How a Zeeman field on N1 polarizes the rest of 1,3,2-diazaborole

1,3,2-Diazaborole, C₂H₅BN₂, is the planar ring NH–BH–NH–CH–CH, numbered 1 to 5 in that order. The ring atoms lie on a circle in the yz plane, with z pointing from its centre to B2 and numbers increasing from +z towards +y, and outside bonds are radial. Its bonds, and their symmetric copies, are N1–B2 = 1.43, N3–C4 = 1.39, C4–C5 = 1.37, N–H = 1.01, B–H = 1.19 and C–H = 1.09 Å. Ĥ is the Coulomb Hamiltonian of 6 π electrons (30 more are frozen) in 5 orbitals: π₁² π₂² π₃² of Hartree–Fock (RHF) in cc-pVDZ, and the 2 virtual π combinations closest to the STO-3G space. Its rounded integrals define a finite-basis problem, not the continuum one. Energies are in Eh, with totals counted from E(RHF) = −212.302 Eh. The Fock levels are π₁ −0.546 (27% each on N1 and N3), π₂ −0.410 (44% each on N1 and N3), π₃ −0.278 (32% each on C4 and C5), π₄ 0.328 (44% each on C4 and C5) and π₅ 0.345 (74% on B2). Percentages are uncertified weights of orbitals on atoms and, below, of vectors in excitations i → a of the RHF determinant (only the largest are listed).

ψ is the lowest of 28 ¹A₁ states (in C₂v), with energy E₀. Let O_b be the π spin S_z on atom b, in Löwdin-orthogonalized projections of the valence STO-3G functions. Adding −εO_a to Ĥ, where a is N1, changes ⟨O_b⟩ by εR_b to first order. Bound R_b, first when b is C4. Bounds are rounded outwards. Widths are taken from the printed bounds; other table entries, intermediate steps and diagnostics use unrounded values.

As an exception, the self-response's ratio to the uncoupled one comes from the printed numbers. Its range is rounded outwards.

R_b = 2⟨f|K⁻¹|g⟩, where K = Ĥ − E₀, and f and g are O_aψ and O_bψ, both triplets. An untimed diagonalization, then verified, supplies ψ and the gap in K ⪰ Δ for each symmetry in which f has a part:
symmetry | states | lowest state | Δ | f consists of | ‖f‖ | ‖g‖ | ⟨f, g⟩
³A₁ | 21 | 84% π₃ → π₅ | 0.310 | 43% π₁ → π₅ and 34% π₂ → π₄ | 0.2099 | 0.1262 | −0.0156
³B₂ | 24 | 93% π₃ → π₄ | 0.223 | 70% π₂ → π₅ and 19% π₁ → π₄ | 0.2086 | 0.3763 | 0.0058

For any x and y, with residuals r = f − Kx and s = g − Ky, J = ⟨f, y⟩ + ⟨x, s⟩ is off by ⟨r|K⁻¹|s⟩. As ‖2K⁻¹ − 1/Δ‖ ≤ 1/Δ, R_b lies in 2J + (⟨r, s⟩ ± ‖r‖‖s‖)/Δ, summed over symmetries (Barnsley–Robinson). With x = y = 0 this is (−0.01558 ± 0.2099×0.1262)/0.310 + (0.005827 ± 0.2086×0.3763)/0.223 ≈ [−0.47, 0.42]. Taking x = f/ω, with f's mean excitation energy ω = 0.389 and 0.403, and y likewise, gives −0.1104 + (−0.0003980 ± 0.05514×0.01878)/0.310 + (0.001902 ± 0.03888×0.1558)/0.223 ≈ [−0.134, −0.072]. Later rows make J stationary in larger spaces: the span of O_cψ over all atoms c, or excitations of the determinant. Widths are relative to the uncertified R_b = −0.111.
x and y | dimension | ms | 2J | centre shift | ± | R_b | relative width | R_a
x = y = 0 | 0 | 1 | 0 | −0.024 | 0.437 | [−0.47, 0.42] | 802% | [0.00, 0.68]
x ∝ f, y ∝ g | 2 | 1 | −0.1104 | 0.0072 | 0.0305 | [−0.134, −0.072] | 56% | [0.442, 0.476]
span of all O_cψ | 4 | 2 | −0.1132 | 0.0016 | 0.0202 | [−0.132, −0.091] | 37% | [0.448, 0.476]
singles | 6 | 1 | −0.1 | −0.016 | 0.123 | [−0.24, 0.01] | 225% | [0.41, 0.62]
up to doubles | 24 | 1 | −0.11 | 0.001 | 0.084 | [−0.20, −0.02] | 162% | [0.42, 0.58]
up to triples | 42 | 1 | −0.1112676 | −0.0000007 | 0.0000301 | [−0.111299, −0.111238] | 0.055% | [0.461601, 0.461622]

2J is no bound off the diagonal: it is too high in the row 'singles' and too low in 'span of all O_cψ'. Pooling the symmetries, with one gap and total norms, would make the doubles' interval 1.3 times as wide. The 4 vectors made from the correlated ψ give an interval 4.4 times narrower than the 24 excitations of the determinant.

For all atoms, beside the uncertified sum over uncoupled RHF orbitals:
b | bonds from N1 | ⟨f, g⟩ | uncoupled | x ∝ f, y ∝ g | span of all O_cψ | up to triples | first of all the trial spaces to fix the sign
N1 | 0 | 0.0876 | 0.195 | [0.442, 0.476] | [0.448, 0.476] | [0.461601, 0.461622] | x ∝ f, y ∝ g
B2 | 1 | −0.0570 | −0.120 | [−0.348, −0.311] | [−0.349, −0.312] | [−0.332682, −0.332671] | x ∝ f, y ∝ g
C5 | 1 | −0.0214 | −0.032 | [−0.074, −0.012] | [−0.055, −0.013] | [−0.034211, −0.034150] | x ∝ f, y ∝ g
N3 | 2 | 0.0006 | −0.007 | [−0.003, 0.031] | [0.000, 0.027] | [0.016503, 0.016524] | up to triples
C4 | 2 | −0.0097 | −0.036 | [−0.134, −0.072] | [−0.132, −0.091] | [−0.111299, −0.111238] | x ∝ f, y ∝ g

Alternation of the sign with the number of bonds provably fails at C4. The uncoupled estimate has the wrong sign at N3. By the best bounds on R_a, the self-response is 2.36 to 2.37 times the uncoupled one.